The best order of 6 unequal ions in a quartic well

6 classical particles move on the x axis: 5 of kind A (charge q = 1, trap energy 0.25x⁴) and 1 of kind B (charge q = 3, trap energy 0.75x⁴). A pair at distance r adds qq′/r. Find the order in the ground state, and enclose its energy E₀.

Bounds, including the cost of other orders, are rounded outwards (lower ones down, upper ones up), and the closest rival's energy down and its slack up. Percentages come from the printed bounds.

In a fixed order each pair energy is convex in x′ − x, so it lies above its tangent at trial positions, a constant force qq′/r². The particles then decouple. With G the net force on one from the others, minimizing qx⁴/4 − Gx gives E ≥ E_trial − Σ [qx⁴/4 − Gx + ¾(G⁴/q)^(1/3)] for that whole order. Take AAAAAB at −1.74, −1.2, −0.66, −0.1, 0.48, 1.33. For each later particle, a row gives the distance, the pair energy and the force on that particle.
A₁ | 0.54, 1.8519, 3.429 | 1.08, 0.9259, 0.857 | 1.64, 0.6098, 0.372 | 2.22, 0.4505, 0.203 | 3.07, 0.9772, 0.318
A₂ | 0.54, 1.8519, 3.429 | 1.1, 0.9091, 0.826 | 1.68, 0.5952, 0.354 | 2.53, 1.1858, 0.469
A₃ | 0.56, 1.7857, 3.189 | 1.14, 0.8772, 0.769 | 1.99, 1.5075, 0.758
A₄ | 0.58, 1.7241, 2.973 | 1.43, 2.0979, 1.467
A₅ | 0.85, 3.5294, 4.152
particle | G | qx³ | slack
A₁ | −5.179 | −5.268 | 0.00044
A₂ | −1.649 | −1.728 | 0.00073
A₃ | −0.43 | −0.287 | 0.0071
A₄ | −0.053 | −0.001 | 0.0097
A₅ | 0.147 | 0.111 | 0.00090
B₆ | 7.164 | 7.058 | 0.00035
The rows' pair energies sum to 4.8153 + 4.542 + 4.1704 + 3.822 + 3.5294, and the trap adds 5.2175. The minimum for AAAAAB is therefore in [26.077, 26.097].

trial for AAAAAB | lower | upper | gap/E₀
equal spacing 0.6 from −1.8, matched to the equilibrium | 16 | 27 | 42%
equilibrium rounded to 0.1 | 24.0 | 26.2 | 8.4%
equilibrium rounded to 0.01 | 26.077 | 26.097 | 0.077%
equilibrium rounded to 0.001 | 26.09469 | 26.09559 | 0.0034%

The closest rival, AAAABA, taken at −1.718, −1.172, −0.624, −0.036, 0.867, 1.707, has the unbalanced forces −0.0069, 0.0172, −0.0174, 0.0124, −0.0077, −0.0031, so it can't go below its energy less its slack, 26.1594 − 0.0028 = 26.1566. Certifying all 3 orders (up to reflection) at their equilibria, in interval arithmetic, took under 0.01 s.
rank | order | spacings | E, at least
1 | AAAAAB | 0.54, 0.53, 0.56, 0.58, 0.85 | 26.09557
2 | AAAABA | 0.55, 0.55, 0.59, 0.90, 0.84 | 26.1593
3 | AAABAA | 0.55, 0.56, 0.91, 0.85, 0.56 | 26.457
The first equilibrium's energy is at most 26.09558. So 26.09557 ≤ E₀ ≤ 26.09558, and the ground state is AAAAAB. Any inequivalent order costs at least 0.063 more, about 0.24% of E₀.